Exactly solvable pieces for the spin-1/2 Heisenberg model on a modulated simple cubic lattice, J = (−1, 2/3, 1)

Spins 1/2 sit on an infinite simple cubic lattice with a periodic pattern of couplings. Its 3D cell has two sites (A, B), and A(1,0,0) is A shifted by (1,0,0) cells. Each cell's six bonds form three symmetry classes:
class 1, J₁ = −1: A–A(1,0,0) (making chains)
class 2, J₂ = 2/3: B–B(1,0,0) (making chains)
class 3, J₃ = 1: A–B, A–B(0,1,0), A–B(0,0,1), A–B(0,1,1) (making sheets)
H = Σ J Sᵢ·Sⱼ counts each bond once, with ħ = 1. Bound the ground-state energy per site, e.

Decimal bounds are rounded outwards (lower ones down, upper ones up). Gaps and percentages come from the printed numbers.

Let cₖ be the mean of ⟨S·S⟩ over class k. The classes have 1/2, 1/2 and 2 bonds per site, so e = −(1/2)c₁ + (1/3)c₂ + 2c₃. An operator inequality on a small piece, averaged over its symmetry copies, constrains c₁, c₂ and c₃ in any state. Minimizing e under such constraints gives a lower bound. A piece's sites are numbered as listed, and a sum of spins shares its letter with its quantum number.

Single bonds allow −3/4 ≤ c₁, c₂, c₃ ≤ 1/4, so e ≥ −15/8, with the optimum c = (1/4, −3/4, −3/4).

Stars.
(a) On the four-arm star {A, B, B(0,1,0), B(0,0,1), B(0,1,1)}, K = S₂+S₃+S₄+S₅ and T = S₁+K give S₁·K = (1/2)T(T+1) − (1/2)K(K+1) − 3/8, with minimum −3/2 at (K, T) = (2, 3/2) (next −1 at (1, 1/2), then 0 at (0, 1/2)). Its four bonds of class 3 give 4c₃ ≥ −3/2, which the last optimum's −3 violates.
(b) On the six-arm star {B, A, A(0,−1,0), A(0,0,−1), B(1,0,0), B(−1,0,0), A(0,−1,−1)}, K = S₂+…+S₇ and T = S₁+K give S₁·K = (1/2)T(T+1) − (1/2)K(K+1) − 3/8, with minimum −2 at (K, T) = (3, 5/2) (next −3/2 at (2, 3/2), then −1 at (1, 1/2)). Its bonds 1–5, 1–6 (class 2) and 1–2, 1–3, 1–4, 1–7 (class 3) give 2c₂ + 4c₃ ≥ −2, which the last optimum's −9/2 violates.
By c₁ ≤ 1/4, (a) and (b), e = (1/2)(−c₁) + (1/3)(4c₃) + (1/6)(2c₂ + 4c₃) ≥ −1/8 − 1/2 − 1/3 = −23/24, now at c = (1/4, −1/4, −3/8).

Complete multipartite pieces.
(c) On the square {A, A(0,1,0), B(0,1,0), B(0,1,1)} (opposite corners first), K = S₁+S₂, L = S₃+S₄ and T = K+L give K·L = (1/2)T(T+1) − (1/2)L(L+1) − (1/2)K(K+1), with minimum −2 at (K, L, T) = (1, 1, 0) (next −1 at (1, 1, 1)). Its four bonds of class 3 give 4c₃ ≥ −2, which the last optimum's −3/2 satisfies.
They gain nothing, as c = (1/4, −1/4, −3/8) still satisfies both inequalities kept for these pieces. The other is c₁ + c₂ + 2c₃ ≥ −2, from equal weights on the square {A, B(1,0,0), B, A(1,0,0)} (opposite corners first).

Trial states give upper bounds.
Put B down and A up in every cell. Then 0 of 1, 0 of 1 and 4 of 4 bonds are antiparallel, so c = (1/4, 1/4, −1/4) and e ≤ −13/24 < −0.5416.
On each antiparallel bond, with i up and j down, now apply exp(−2iθ SˣᵢSʸⱼ), and write s = sin θ, u = cos θ. These gates commute, and a partner of spin S shortens a site's mean spin by u^(2S). Summing 2S over a site's partners gives m = 4. With g = uᵐ⁻¹, a gated bond's ⟨S·S⟩ is multiplied by gᵢgⱼ + s(gᵢ + gⱼ), and any other's by u^(2S) for each partner that its ends don't share:
  c₁ = (1/4)u⁸
  c₂ = (1/4)u⁸
  c₃ = −(1/4)u⁶ − (1/2)su³
At s = 0.25, c ≈ (0.1931, 0.1931, −0.3195) and e ≤ −0.6711.
Or isolate the square {A, A(0,0,1), B(0,0,1), B(0,1,1)}, repeated by (1,0,0), (0,1,1) and (0,1,−1). Rotation-averaged ground states make all other bonds vanish. On {A, A(0,0,1), B(0,0,1), B(0,1,1)}, the levels are those of (c). So e ≤ (−2)/4 = −1/2 = −0.5.

Each row keeps the pieces above it, except in the last column. Gaps run from the exact fractions above to the −0.6711 of the gated state, relative to its magnitude.
pieces added | inequalities kept for these pieces (the strongest for each left side) | e ≥ | gap | e ≥ from these and single bonds
single bonds | 6 | −1.8750 | 179% | −1.8750
stars | 11 | −0.9584 | 43% | −0.9584
complete multipartite pieces | 2 | −0.9584 | 43% | −1.3750
The last column also rests on:
  for complete multipartite pieces, e = (1/2)(−c₁) + (1/3)c₂ + (1/2)(4c₃) ≥ −1/8 − 1/4 − 1 = −11/8
Of the inequalities kept in all rows together, nine aren't printed above, as no bound in the table needs them.

So −0.9584 ≤ e ≤ −0.6711. The gated state leaves slack 0.0569 in c₁ ≤ 1/4, 0.2220 in (a) and 1.1082 in (b). Multiplied by 1/2, 1/3 and 1/6, that is 10%, 26% and 64% of the gap of 0.2873. With e ≤ −0.6711, single bonds and the lettered inequalities force c₁ ≥ −0.325; c₂ ≥ −0.681; −0.375 ≤ c₃ ≤ −0.159.